A ring of 19 squares around 1/3 of a flux quantum

A · B C · ·
D E F G H ·
I ○ ○ ○ J ·
K ○ L M N O
P Q R S · ·

A flux f = 1/3 threads the hole ○, and the lettered unit squares are field-free, with Neumann walls. Bound the lowest eigenvalue λ₁ of the continuum magnetic Laplacian.

Bounds, including those on the difference between two levels, are rounded outwards (lower ones down, upper ones up). Gaps and that difference come from the printed bounds.

For an upper bound, let ψ have constant modulus, and let its phase change only across the strips from the hole to the outside: E, I, J, K and Q of length 1; BF, CG, LR and MS of length 2; LMNO of length 4. They cross at right angles in L and M, and add like resistors, to Σ1/length = 29/4, so λ₁ ≤ (2π/3)²/(19×29/4) ≤ 0.0319.

From below, split ψ into its means on the squares and a remainder, which costs at least π². That gives 1/λ₁ ≤ 1/a + 1/π², where a is the lowest level of the squares' graph Laplacian, with the phase 2π/3 on PQ. Less 0.0178, that matrix has these Gaussian pivots:

square | neighbours | diagonal | pivot
A | D | 0.9822 | 0.982
B | C F | 1.9822 | 1.982
C | B G | 1.9822 | 1.478
D | A E I | 2.9822 | 1.964
E | D F | 1.9822 | 1.473
F | B E G | 2.9822 | 1.627
G | C F H | 2.9822 | 1.199
H | G J | 1.9822 | 1.148
I | D K | 1.9822 | 1.107
J | H N | 1.9822 | 1.073
K | I P | 1.9822 | 1.046
L | M R | 1.9822 | 1.982
M | L N S | 2.9822 | 2.478
N | J M O | 2.9822 | 1.617
O | N | 0.9822 | 0.364
P | K Q | 1.9822 | 0.980
Q | P R | 1.9822 | 0.962
R | L Q S | 2.9822 | 1.319
S | M R | 1.9822 | 0.0018

All 19 are positive, so a > 0.0178 and λ₁ ≥ 0.0177. On Crouzeix–Raviart triangles of diameter h:

h | edges | Liu's bound | linear Ritz | gap/Ritz | time
1 | 131 | 0.0199 | 0.0251 | 21% | 10 ms
1/2 | 490 | 0.0212 | 0.0233 | 9.0% | 20 ms
1/4 | 1892 | 0.02177 | 0.02260 | 3.7% | 40 ms
1/8 | 7432 | 0.02200 | 0.02234 | 1.5% | 0.2 s

Given Liu's bound on a higher level, Lehmann–Goerisch with quartic elements encloses two.

f | graph bound | given | λ₁ | λ₂ | strips' bound
1/12 | 0.00112 | λ₃ ≥ 0.237 | 0.001403 to 0.001404 | 0.1557 to 0.1558 | π²/4959 ≤ 0.00200
1/6 | 0.00450 | λ₃ ≥ 0.264 | 0.005602 to 0.005603 | 0.1336 to 0.1337 | 4π²/4959 ≤ 0.00797
1/4 | 0.0100 | λ₃ ≥ 0.295 | 0.01255 to 0.01256 | 0.1105 to 0.1106 | π²/551 ≤ 0.0180
1/3 | 0.0177 | λ₃ ≥ 0.326 | 0.02216 to 0.02217 | 0.08877 to 0.08878 | 16π²/4959 ≤ 0.0319
5/12 | 0.0275 | λ₃ ≥ 0.355 | 0.03408 to 0.03409 | 0.06941 to 0.06942 | 25π²/4959 ≤ 0.0498
1/2 | 0.0363 | λ₃ ≥ 0.37 | 0.04394 to 0.04395 | 0.05704 to 0.05705 | 4π²/551 ≤ 0.0717

At f = 1/2 they avoid crossing by 0.0130 to 0.0132, and the lower quartic state has these probabilities, in percent and uncertified:

2.6   · 7.3 7.9   ·   ·
2.2 4.0 6.5 8.0 8.7   ·
0.7   ○   ○   ○ 8.7   ·
0.1   ○ 5.5 6.8 8.3 9.1
0.7 2.2 4.6 6.1   ·   ·